Ranking 4 shapes of H₆⁵⁺

Shape I: Sites 1–6 are fixed at (0,0,1), (0,1,0), (0,2,1), (1,1,1), (2,1,0) and (2,2,1), in units of 1.1/√2.
Shape II: Sites 1–6 are fixed at (0,0,0), (0,0,2), (1,0,1), (1,1,0), (1,2,1) and (2,1,1), in units of 1.1/√2.
Shape III: Sites 1–6 are fixed at (0,1,1), (0,2,0), (1,0,1), (1,1,0), (1,1,2) and (2,2,2), in units of 1.1/√2.
Shape IV: Sites 1–6 are fixed at (0,0,0), (0,2,0), (1,0,1), (1,1,0), (1,2,1) and (2,1,1), in units of 1.1/√2.
Each site holds a proton. An electron in ℝ³ has H = −½Δ − Σ Zᵢ/rᵢ in atomic units, Zᵢ being the 6 charges and rᵢ its distances to them. How do I, II, III and IV rank by the ground energy E, and by E + U with the nuclear repulsion U?

Bounds are rounded outwards (lower ones down, upper ones up). Differences and the percentage come from the printed bounds.

First, each one's point group, its repulsion, and the upper bound from an atomic orbital exp(−Zᵢrᵢ) on the best site:
I (C₁): U = 8/1.1 + 3/√2.42 + 3/√3.63 + 1/2.2 is in [11.2303, 11.2304]. Site 4 feels the potential 5/1.1 ≈ 4.55, and gives E ≤ −3.98.
II (C₁): U = 8/1.1 + 2/√2.42 + 5/√3.63 is in [11.1826, 11.1827]. Site 3 feels the potential 4/1.1 + 1/1.56 ≈ 4.28, and gives E ≤ −3.85.
III (C₁): U = 8/1.1 + 1/√2.42 + 5/√3.63 + 1/2.2 is in [10.9944, 10.9945]. Site 1 feels the potential 4/1.1 + 1/1.91 ≈ 4.16, and gives E ≤ −3.78.
IV (Cs): U = 9/1.1 + 2/√2.42 + 4/√3.63 is in [11.5669, 11.5670]. Site 4 is as in I.

By Lieb's monotonicity theorem, E can't fall if none of the 15 distances shrinks.
E(IV) ≤ E(III): sending IV's sites 1–6 to III's 2, 6, 4, 1, 5, 3 stretches R₁₂ from 1.56 to 2.2 and R₂₄ from 1.1 to 1.91.

Write E = −k²/2. Relative to −½Δ + k²/2, each k/rᵢ has the eigenvalue 1/n on the nth shell of Sturmians (hydrogen orbitals with exponent k) about its site. Raising these to 1/(N+1) past shell N can only strengthen the attraction, and dropping them only weaken it, so finite matrices enclose E (Birman–Schwinger). The table has these enclosures, and how many of the 6 pairs they order.
N | I | II | III | IV | by E | by E+U | time
2 | [−5.07, −3.69] | [−5.07, −3.69] | [−5.04, −3.62] | [−5.15, −3.81] | 0 | 0 | 80 ms
4 | [−4.851, −4.777] | [−4.840, −4.759] | [−4.78, −4.67] | [−4.945, −4.877] | 3 | 5 | 0.1 s
6 | [−4.838, −4.819] | [−4.826, −4.806] | [−4.758, −4.736] | [−4.933, −4.914] | 5 | 6 | 0.5 s
8 | [−4.8336, −4.8249] | [−4.8215, −4.8126] | [−4.7540, −4.7447] | [−4.9286, −4.9199] | 6 | 6 | 2.6 s

With the best bounds above, the differences in E are I − IV in [0.086, 0.104], II − I in [0.003, 0.021] and III − II in [0.058, 0.077]. So IV < I < II < III. The widest enclosure is 5.6% of the least difference between IV and III, 0.1659. The differences in E + U are II − III in [0.111, 0.130], I − II in [0.026, 0.045] and IV − I in [0.232, 0.251]. So III < II < I < IV.